Casimir inequalities for a spin-½ Heisenberg strip with three sites, two triangles and two squares per cell

Each cell n ∈ ℤ has spins aₙ, bₙ and cₙ of length ½ (ħ = 1), and

H = Σₙ [aₙ·bₙ + aₙ·cₙ + cₙ·aₙ₊₁ + aₙ·bₙ₊₁ + bₙ·aₙ₊₁ + bₙ·bₙ₊₁].

Bound the ground-state energy per cell, e, in exact rationals by adding angular momenta.

Bounds and percentage ranges are rounded outwards (lower ends down, upper ends up), but a fraction's decimal after ≈ is rounded to the nearest. The gap and percentages come from the printed bounds.

Averaged over n, let x = ⟨aₙ·bₙ⟩, y = ⟨aₙ·cₙ + cₙ·aₙ₊₁⟩/2, z = ⟨aₙ·bₙ₊₁ + bₙ·aₙ₊₁⟩/2 and u = ⟨bₙ·bₙ₊₁⟩, so that e = x + 2y + 2z + u. A block here is two groups of spins, with one coupling inside each and one between them. The pairs in a group of total length A add up to [A(A + 1) − Σs(s + 1)]/2, and groups of lengths A ≥ B have a scalar product in [−B(A + 1), AB]. A block's lowest level, averaged over its images under the lattice's symmetries, is a linear inequality on the means, and a linear program combines these.

Single bonds give x ≥ −3/4, y ≥ −3/4, z ≥ −3/4 and u ≥ −3/4, so e ≥ −3/4 − 3/2 − 3/2 − 3/4 = −9/2 = −4.5.

Blocks of three spins:
- (b₁ + a₂ + b₂)² ≥ 3/4 (spin ½ or more) puts its three pairs' sum at or above (3/4 − 3×3/4)/2, so x + z + u ≥ −3/4 (the last optimum had −9/4).
- c₁·(a₁ + a₂) ≥ −½×(1 + 1), so y ≥ −1/2 (was −3/4).
- b₂·(a₁ + a₃) ≥ −½×(1 + 1), so z ≥ −1/2 (was −3/4).
Then e = (x + z + u) + 2y + z ≥ −3/4 − 1 − 1/2 = −9/4 = −2.25. An optimal point is x = −1/2, y = −1/2, z = −1/2, u = 1/4.

Blocks of four spins:
- a₂·(b₁ + c₁ + c₂) ≥ −½×(3/2 + 1), so 2y + z ≥ −5/4 (was −3/2).
Then e = (x + z + u) + (2y + z) ≥ −3/4 − 5/4 = −2. An optimal point is x = −5/12, y = −5/12, z = −5/12, u = 1/12. Such blocks of five or six gain nothing in x, y, z and u alone.

Bring in the uncoupled p = ⟨bₙ·cₙ + cₙ·bₙ₊₁⟩/2, which must cancel in the end:
- With b₁ + c₁ + b₂ of length ½ or 3/2, (a₁ + a₂)·(b₁ + c₁ + b₂) + b₁·c₁ + b₁·b₂ + c₁·b₂ is at least −1 − 3/4 = −7/4 or −5/2 + 3/4 = −7/4, so 2x + 2y + 2z + u + 2p ≥ −7/4.
- a₂·(b₁ + c₁ + c₂ + b₃) ≥ −½×(2 + 1), so y + z ≥ −3/4 (was −5/6).
- b₂·(a₁ + b₁ + a₃ + b₃) ≥ −½×(2 + 1), so z + u ≥ −3/4.
- With b₁ + b₂ of length 0 or 1, −2 c₁·(b₁ + b₂) + b₁·b₂ is at least 0 − 3/4 = −3/4 or −1 + 1/4 = −3/4, so u − 4p ≥ −3/4.
Then e = (1/2)(2x + 2y + 2z + u + 2p) + (1/2)(y + z) + (1/4)(2y + z) + (1/4)(z + u) + (1/4)(u − 4p) ≥ −7/8 − 3/8 − 5/16 − 3/16 − 3/16 = −31/16 = −1.9375. An optimal point is x = 1/16, y = −1/2, z = −1/4, u = −1/2, p = 1/16.

Bring in the uncoupled q = ⟨cₙ·cₙ₊₁⟩, r = ⟨bₙ·cₙ₊₁ + cₙ·bₙ₊₂⟩/2 and t = ⟨bₙ·bₙ₊₂⟩, which must cancel in the end:
- With b₁ + c₁ + b₂ + c₂ + b₃ of length ½, 3/2 or 5/2, 3 a₂·(b₁ + c₁ + b₂ + c₂ + b₃) + b₁·c₁ + b₁·b₂ + b₁·c₂ + b₁·b₃ + c₁·b₂ + c₁·c₂ + c₁·b₃ + b₂·c₂ + b₂·b₃ + c₂·b₃ is at least −9/4 − 3/2 = −15/4, −15/4 + 0 = −15/4 or −21/4 + 5/2 = −11/4, so 3x + 6y + 6z + 2u + 4p + q + 2r + t ≥ −15/4.
- With b₁ + c₁ + b₂ + c₂ + b₃ of length ½, 3/2 or 5/2, 5 a₂·(b₁ + c₁ + b₂ + c₂ + b₃) + b₁·c₁ + b₁·b₂ + b₁·c₂ + b₁·b₃ + c₁·b₂ + c₁·c₂ + c₁·b₃ + b₂·c₂ + b₂·b₃ + c₂·b₃ is at least −15/4 − 3/2 = −21/4, −25/4 + 0 = −25/4 or −35/4 + 5/2 = −25/4, so 5x + 10y + 10z + 2u + 4p + q + 2r + t ≥ −25/4.
- With b₁ + b₂ of length 0 or 1, −2 c₂·(b₁ + b₂) + b₁·b₂ is at least 0 − 3/4 = −3/4 or −1 + 1/4 = −3/4, so u − 2p − 2r ≥ −3/4.
- c₁·c₂ ≤ ½×½, so q ≤ 1/4.
- b₁·b₃ ≤ ½×½, so t ≤ 1/4.
Then e = (3/14)(3x + 6y + 6z + 2u + 4p + q + 2r + t) + (1/14)(5x + 10y + 10z + 2u + 4p + q + 2r + t) + (1/7)(u − 4p) + (2/7)(u − 2p − 2r) − (2/7)q − (2/7)t ≥ −45/56 − 25/56 − 3/28 − 3/14 − 1/14 − 1/14 = −12/7 ≈ −1.7143. An optimal point is x = −1/12, y = −10/21, z = −3/28, u = −13/28, p = 1/14, q = 1/4, r = 1/14, t = 1/4.

All two-group blocks of up to six among nine consecutive spins (ordered a₁, b₁, c₁, a₂, …), with 16 unknowns, stay at −12/7. The uncoupled p, q, r and t were picked with hindsight, by trying subsets of the means in this program's certificate.

From above, take products of blocks in which two groups at full length are coupled to their least total spin. The projection theorem gives the moments, and a bond between blocks has their product. Periods of 1, 2 and 3 cells were searched.
- Single spins, repeated every cell: point a₁ up and b₁, c₁ down. Then x = −1/4, y = −1/4, z = −1/4 and u = 1/4, so e ≤ −1.
- Pairs, repeated every two cells: couple b₁ with b₂ to a singlet, so that ⟨b₁·b₂⟩ = −3/4; likewise c₁ with a₂; likewise c₂ with a₃. Then x = 0, y = (−2×3/4 + 2×0)/4 = −3/8, z = 0 and u = (−3/4 + 0)/2 = −3/8, so e ≤ −9/8 = −1.125.
- Up to four spins, repeated every three cells: couple a₁ + a₂ (spin 1) with b₁ + c₁ (spin 1) to a singlet, so that, for example, ⟨a₁·b₁⟩ = −1/2; couple b₂ with b₃ to a singlet, so that ⟨b₂·b₃⟩ = −3/4; couple c₂ + c₃ (spin 1) with a₃ to total spin ½, pointing up, so that, for example, ⟨c₂·a₃⟩ = −1/2, ⟨cᶻ₂⟩ = 1/3 and ⟨aᶻ₃⟩ = −1/6. Then x = (−1/2 + 2×0)/3 = −1/6, y = (−4×1/2 + 2×0)/6 = −1/3, z = (−1/2 + 5×0)/6 = −1/12 and u = (2×0 − 3/4)/3 = −1/4, so e ≤ −5/4 = −1.25.

Numerically, locally translation-invariant density matrices on 11 spins certify e ≥ −1.590 (1 s for the best cluster tried), and a matrix-product state of bond dimension 32 certifies e ≤ −1.538 (2 s). The gap between the rational bounds −12/7 and −5/4 is 0.464, about 30% of |e| ≈ 1.538. By the numerical bounds, the rational lower bound's own error is 26 to 38% of that gap.

The matrix-product state has x = −0.1228, y = −0.3812, z = −0.2273, u = −0.1990, p = 0.1225, q = 0.2078, r = 0.1041 and t = 0.1685 (uncertified). Its excess over −12/7, which includes its own error, is the sum of each inequality's slack times its multiplier:

inequality | slack | multiplier | product
3x + 6y + 6z + 2u + 4p + q + 2r + t ≥ −15/4 | 0.4071 | 3/14 | 0.0872
5x + 10y + 10z + 2u + 4p + q + 2r + t ≥ −25/4 | 0.2275 | 1/14 | 0.0163
u − 4p ≥ −3/4 | 0.0610 | 1/7 | 0.0087
u − 2p − 2r ≥ −3/4 | 0.0978 | 2/7 | 0.0279
q ≤ 1/4 | 0.0422 | 2/7 | 0.0121
t ≤ 1/4 | 0.0815 | 2/7 | 0.0233

These products, from the rounded means, add up to 0.1755.

With coupling J on the u bonds, e = x + 2y + 2z + Ju. Keep to coupled pairs. Other blocks then matter too:
- a₂·(b₁ + c₁ + b₂ + c₂) ≥ −½×(2 + 1), so x + 2y + z ≥ −3/2.
- a₂·(b₁ + c₁ + b₂ + c₂ + b₃) ≥ −½×(5/2 + 1), so x + 2y + 2z ≥ −7/4.
- b₂·(b₁ + b₃) ≥ −½×(1 + 1), so u ≥ −1/2.

J | optimal x, y, z, u | e ≥
0 to 1 | −1/4, −1/2, −1/4, −1/4 | −7/4 − (1/4)J
1 to 4 | 0, −1/2, −1/4, −1/2 | −3/2 − (1/2)J